One qubit and two modes with tilted and transverse coupling

With Pauli matrices X, Y, Z and untruncated oscillators a and b, in units of a's quantum,
H = 0.25Z + a†a + 1.5b†b + (0.6X + 0.3Z)(a + a†) + 0.6X(b + b†).
Bound the ground energy E from below, by sums of squares and by constraints on the ground state's moments.

Bounds are rounded outwards (lower ones down, upper ones up). Gaps and percentages come from the printed numbers, unless stated otherwise.

H is real. A Ritz state with up to 10 quanta gives E ≤ −0.80315688, which is S ≈ 0.553 below the uncoupled level at −0.250. Dropping the squares A†A with A = 0.6X + 0.3Z + a and 1.5A†A with A = 0.4X + b leaves −0.69 + 0.25Z, so E ≥ −0.9400, a gap of 0.25 S.

Any other squares A†A may be dropped too, if what remains acts on the qubit alone. Letting A combine a, a†, b, b† and qubit operators of the same symmetry gives −0.8486, closing 67% of that gap. Further terms in A, the best pair first, with the runners-up in brackets:
Za and Za†: −0.8307, 80% closed (in their place, the pair with Xa would reach about −0.8320 and that with iYa −0.8333).
iYa and iYa†: −0.8139, 92% closed (in their place, the pair with Xb would reach about −0.8192 and that with iYb −0.8206).
Zb and Zb†: −0.8104, 95% closed (in their place, the pair with iYb would reach about −0.8126 and that with Xa −0.8126).
iYb and iYb†: −0.8083, 96% closed (in their place, the pair with Xa would reach about −0.8087 and that with Xb −0.8100).

Pruned and rounded, such a certificate is H = R + Σ Qᵢⱼvᵢ†vⱼ, with Q positive semidefinite and given by its lower triangle:
v = (1, X, iY, Z, b, b†, iYa, iYa†, Za, Za†),
Q = [0.021; −0.034, 0.32; 0.05, −0.088, 0.176; 0.037, −0.116, 0.01, 0.232; 0.016, 0.553, −0.033, 0.051, 1.478; −0.016, 0.047, −0.033, −0.051, 0, 0.022; 0.055, −0.177, 0.02, 0.318, −0.017, −0.055, 0.512; 0.007, −0.055, 0.015, 0.036, −0.055, −0.017, 0.027, 0.021; 0.054, −0.003, 0.214, −0.084, 0.024, 0.002, −0.024, −0.036, 0.434; 0.014, −0.051, 0.032, 0.049, −0.002, −0.024, 0.036, 0.024, −0.027, 0.033].
Expanding reproduces H's terms with oscillators, for example:
Xa: 0.214 + 0.032 + 0.318 + 0.036 = 0.6
Za: 0.054 + 0.014 + 0.177 + 0.055 = 0.3
Xb: 0.553 + 0.047 = 0.6
a†a: 0.512 + 0.021 + 0.434 + 0.033 = 1
b†b: 1.478 + 0.022 = 1.5
a: 0.02 + 0.015 − 0.084 + 0.049 = 0
b: 0.016 − 0.016 = 0
iYa: 0.055 − 0.007 + 0.003 − 0.051 = 0
iYb: 0.033 − 0.033 = 0
Zb: 0.051 − 0.051 = 0
What remains is R = −0.825, so E ≥ −0.825. This short version closes 84% of the first gap.

Allowing every A that is linear in the oscillators is the same as minimizing ⟨H⟩ over moments of degree 2 with all ⟨A†A⟩ ≥ 0, and gives −0.8083. An eigenstate also has ⟨[H, O]⟩ = 0, which that optimum violates. Of the most violated cases, these four gain most, with shares from unrounded bounds:
[H, Za] = −0.3 − 0.6iY − Za − 1.2i(Ya² + Ya†a + Yab + Yb†a) has the mean 0.024. Imposed alone, it closes 3.4% of what is left.
[H, Xa] = −0.6 + 0.3iY − Xa + 0.5iYa + 0.6i(Ya² + Ya†a) has the mean 0.011. Imposed alone, it closes 1.6% of what is left.
[H, iYa] = 0.3X − 0.6Z + 0.5Xa − iYa + 0.6(Xa² + Xa†a) − 1.2(Za² + Za†a + Zab + Zb†a) has the mean 0.025. Imposed alone, it closes 1.1% of what is left.
[H, Zb] = −0.6iY − 1.5Zb − 1.2i(Yab + Ya†b + Yb² + Yb†b) has the mean 0.014. Imposed alone, it closes 1.1% of what is left.
A ground state has ⟨O†[H, O]⟩ ≥ 0 as well, since O cannot lower its energy. The cases that limit the fourth moments are
O = a²: ⟨1.2Xa†²a + 0.6Za†²a + 2a†²a²⟩ ≤ 0.
O = ab: ⟨0.6(Xa†b†a + Xa†b†b) + 0.3Za†b†b + 2.5a†b†ab⟩ ≤ 0.
O = b²: ⟨1.2Xb†²b + 3b†²b²⟩ ≤ 0.

In the table O runs over the products whose commutator fits the degree, and ⟨Oᵢ†[H, Oⱼ]⟩ is a positive matrix.
constraints | moments | lower bound | gap/S | time
degree 2: squares | 32 | −0.8083 | 0.0093 | 8 ms
and [H, O] | 32 | −0.8067 | 0.0064 | 9 ms
and O†[H, O] | 32 | −0.8067 | 0.0064 | 10 ms
degree 4: squares alone | 145 | −0.8083 | 0.0093 | 50 ms
and O†[H, O] for O = a², ab, b² | 145 | −0.80330 | 2.6e-4 | 40 ms
and [H, O] | 145 | −0.803236 | 1.4e-4 | 50 ms
and O†[H, O] | 145 | −0.80315722 | 6.1e-7 | 0.1 s
Squares of degree 4 alone gain nothing, as their quartic terms cannot cancel. The solver's residuals are bounded with the ground state's ‖aᵏψ‖ ≤ 0.9ᵏ and ‖bᵏψ‖ ≤ 0.4ᵏ, which follow from taking those powers for O. Maximizing ⟨H⟩ under the last row's constraints gives E ≤ −0.803137 with no trial state.

With ⟨H⟩ held below the Ritz bound, the sixth row encloses these moments of the equal mixture of ground states:
moment | first row's optimum (uncertified) | proved
⟨Z⟩ | −0.608 | [−0.6047, −0.6041]
⟨Xa⟩ | −0.532 | [−0.5226, −0.5222]
⟨Za⟩ | −0.290 | [−0.2945, −0.2937]
⟨Xb⟩ | −0.329 | [−0.3228, −0.3226]
⟨a²⟩ | 0.406 | [0.4014, 0.4019]
⟨a†a⟩ | 0.377 | [0.3700, 0.3709]
⟨b†b⟩ | 0.116 | [0.1120, 0.1122]